Hydrogen in a hard sphere with a field gradient

In atomic units and without spin, H = ½p² − 1/r − 0.2(2z² − x² − y²) in the continuum ball r < 3, with ψ = 0 at its wall. Enclose E, the lowest level with L_z = 0 and odd parity in z. Levels are counted within that sector.

Bounds are rounded outwards (lower ones and floors down, upper ones up). Gaps come from the printed numbers.

Split off U = −0.2(2z² − x² − y²), which is at least −3.6 in the ball. The rest separates, and local energies bound its first levels:
level | orbital | at least | with U = −3.6
1 | 2p | 0.481 | −3.119
2 | 4f | 2.203 | −1.397
3 | 3p | 2.516 | −1.084
4 | 6h | 4.398 | 0.798
5 | 5f | 5.405 | 1.805

Try f = r(3 − r)Y(1, 0), where Y(ℓ, m) are normalized spherical harmonics with Condon–Shortley signs.
  (2z² − x² − y²)Y(1, 0) = r²[(4/5)Y(1, 0) + (6√21/35)Y(3, 0)], and ⟨r²⟩ = 15/4.
With ⟨½p²⟩ = 7/6 and ⟨1/r⟩ = 7/12, E ≤ 7/6 − 7/12 − 0.6 ≤ −0.016, and the variance is 0.6847. Temple's bound E ≥ ⟨H⟩ − variance/(ρ − ⟨H⟩) needs a floor ρ under level 2 but above ⟨H⟩, and −1.397 is too low.

To raise it, replace U by sU − 3.6(1 − s), so that every level rises with s. A floor ρ for one level then stays valid at larger s. There, each negative root of (H − ρ)v = μ(H − ρ)²v in a basis gives a floor ρ + 1/μ for one of the levels below (Lehmann). With 56 polynomials, and each s chosen beforehand from their Ritz values:
s | floor used | new floors, from level 1 | seconds, given the matrices
0.3 | 1.805 for level 5 | −2.205, −0.505, −0.113, 1.714 | 0.003
0.8 | 1.714 for level 4 | −0.778, 0.884, 1.560 | 0.002
1 | 1.560 for level 3 | −0.246, 1.436 | 0.002
With ρ = 1.436 as the floor for level 2, the single function f gives about −0.0167 − 0.6847/1.453, so E ≥ −0.49. Three orthogonal functions, each normalized, do better:
function | row of H | row of H² | coefficient
r(3 − r)Y(1, 0) | −0.017, −0.651, 0 | 0.685, −1.486, −1.088 | 15
r³(3 − r)Y(3, 0) | −0.651, 2.043, 1.194 | −1.486, 9.945, 22.699 | 5
r³(3 − r)(r − 9/4)Y(3, 0) | 0, 1.194, 6.441 | −1.088, 22.699, 92.002 | −1
That mixture has ⟨H⟩ ≈ −55.899/251 ≈ −0.223, ⟨H²⟩ ≈ 77.502/251 ≈ 0.309 and variance 0.259, so −0.38 ≤ E ≤ −0.22.

Lehmann's lower bound is Temple's for the best mixture. Here it and Ritz's upper bound use polynomials in r, x, y and z that vanish at the wall, and Δ ≈ 1.68 is the distance to level 2.
degree | functions | Lehmann from 1.436 | Ritz | gap/Δ | seconds, given the matrices
2 | 1 | −0.49 | −0.01 | 0.29 | 0.002
3 | 2 | −0.27 | −0.03 | 0.14 | 0.003
4 | 4 | −0.257 | −0.209 | 0.029 | 0.003
5 | 6 | −0.246 | −0.231 | 0.0089 | 0.003
6 | 9 | −0.2454 | −0.2422 | 0.0019 | 0.003
8 | 16 | −0.24516 | −0.24502 | 8.3e-5 | 0.003
10 | 25 | −0.245126 | −0.245114 | 7.1e-6 | 0.003
12 | 36 | −0.24511618 | −0.24511602 | 9.5e-8 | 0.004
The first floor, −1.397, is below E itself.

The best function has ⟨2z² − x² − y²⟩ ≈ 4.97 (f has 3.00), and its largest weights are 0.8939 on Y(1, 0), 0.1026 on Y(3, 0), 0.0034 on Y(5, 0), 5.0e-5 on Y(7, 0) and 3.9e-7 on Y(9, 0) (uncertified).

Scaling the applied field:
factor | steps in s | level 2's floor before | after | lower | upper
0.1 | 1 | 1.843 | 2.121 | 0.43045 | 0.43046
0.3 | 1 | 1.123 | 2.015 | 0.31576 | 0.31577
0.7 | 2 | −0.317 | 1.688 | 0.02777 | 0.02778
1 | 3 | −1.397 | 1.436 | −0.24512 | −0.24511
1.3 | 5 | −2.477 | 1.191 | −0.56860 | −0.56859